14 spin-½ bosons on Haldane's sphere at 2l = 6 with gate-screened repulsion, total spin 6

N = 14 spin-½ bosons share the 7 orbitals of one Landau level on a sphere, a finite shell with l = 3. That is one flux quantum below the value 2l = (1/2) N of the bosonic integer Hall ν = 2 state. With n_m the number of pairs of angular momentum 2l − m (spin triplets for even m, singlets otherwise), and Haldane's pseudopotentials V_m as coefficients,
H = 0.7868 n₀ + 0.3101 n₁ + 0.2043 n₂ + 0.1585 n₃ + 0.1347 n₄ + 0.122 n₅ + 0.1164 n₆.
These are the rounded values for 1/r − 1/√(r² + 16) (in units of e²/εℓ) in the n = 0 Landau level, with r the chord in magnetic lengths ℓ and radius √3. There is no neutralizing background. Bound the lowest energy E with total spin S = 6.

Bounds are rounded outwards (lower ones down, upper ones up), and the certificate's constant down. Gaps come from the printed numbers.

The 7 numbers n_m ≥ 0 sum to 91, of which S(S + 1)/2 + 3N(N − 2)/8 = 84 are triplets. Spread evenly over the pair states they give 40.20, the mean energy of all 151,164 states with S = S_z = 6. The best S = 6 vector in 6,366 occupation states (0.5 s) gives E ≤ 30.02. Gaps to the upper bound are given as shares of the 10.18 gained below that mean.

Minimizing ⟨H⟩ over mean n_m, under conditions that every state obeys, bounds E from below. The rank-k density multipole has the square G_k = 14 + 2 Σ R_k(m) n_m ≥ 0, where the 6j symbol in R_k(m) = 7(−1)^m{3 3 6−m; 3 3 k} makes it a polynomial in x = (6 − m)(7 − m)/24 − 1: R₁ = x, R₂ = (24 x² + x − 8)/15. The spin density gives G′_k = 42 + 2 (Σ_triplet − 3 Σ_singlet) R_k n_m ≥ 0.
With G₁ alone, the minimum 22.66 has n₀ = 63/11, n₁ = 7 and n₂ = 861/11, where R₁ ≈ 0.750, 0.250, −0.167 and G₁ = 0.
With G₁ and G₂ alone, the minimum 28.85 has n₀ = 203/11, n₁ = 7, n₂ = 567/11 and n₆ = 14, where R₂ ≈ 0.417, −0.417, −0.500, 1.000 and G₁ = G₂ = 0.
Each row gives the bound, and the multipole that its minimum violates most (relative to its constant term), both from unrounded n_m.
conditions | E ≥ | gap | worst multipole | time
G_k, k ≤ 1 | 22.66 | 72% | G₂ = −65 | <1 ms
G_k, k ≤ 2 | 28.85 | 11% | all ≥ 0 | <1 ms
all G_k, G′_k | 28.85 | 11% | all ≥ 0 | 1 ms
Onsager's choice, subtracting the potential's own multipole expansion, gives 27.51 (gap 25%).

A rounded certificate for the full linear program subtracts
0.223 G₁ + 0.095 G₂ + 0.096 (triplets − 84)
from H, leaving the constant 3.6120 and pair energies ≥ 0.2764. So E ≥ 91·0.2764 + 3.6120 ≥ 28.76. The best trial state's excess of 1.26 over that sits, by unrounded values, in G₂ (36%), n₄ (28%), n₃ (18%), G₁ (9%) and n₂ (4%), with the other 5% in smaller terms. The unrounded certificate, which isn't printed, proves the stronger 28.85.

In all, 28.85 ≤ E ≤ 30.02, with the lower bound from the unrounded certificate.

The mean n_m at each optimum, and the structure factor from all the unrounded n_m (uncertified):
m | x | spread evenly | linear program | best trial
0 | 0.75 | 39.00 | 18.45 | 21.26
1 | 0.25 | 3.67 | 7.00 | 4.98
2 | −0.17 | 27.00 | 51.55 | 45.12
3 | −0.50 | 2.33 | 0 | 1.68
4 | −0.75 | 15.00 | 0 | 9.42
5 | −0.92 | 1.00 | 0 | 0.33
6 | −1.00 | 3.00 | 14.00 | 8.21
G_k/14 for k = 1, …, 6, linear program: 0, 0, 0.17, 6.47, 0.85, 3.33.
Best trial: 0.04, 0.34, 1.37, 4.58, 1.91, 2.95.

The same conditions, spin by spin:
S | E ≥ | E ≤
0 | 27.83 | 28.78
1 | 27.87 | 28.83
2 | 27.95 | 28.94
3 | 28.08 | 29.08
4 | 28.25 | 29.45
5 | 28.47 | 29.73
6 | 28.85 | 30.02
7 | 29.52 | 30.20
The ground state must have S ≤ 5. A Zeeman term −B S_z forces S = 7 when B > 1.35, and can't when 0 ≤ B < 0.11.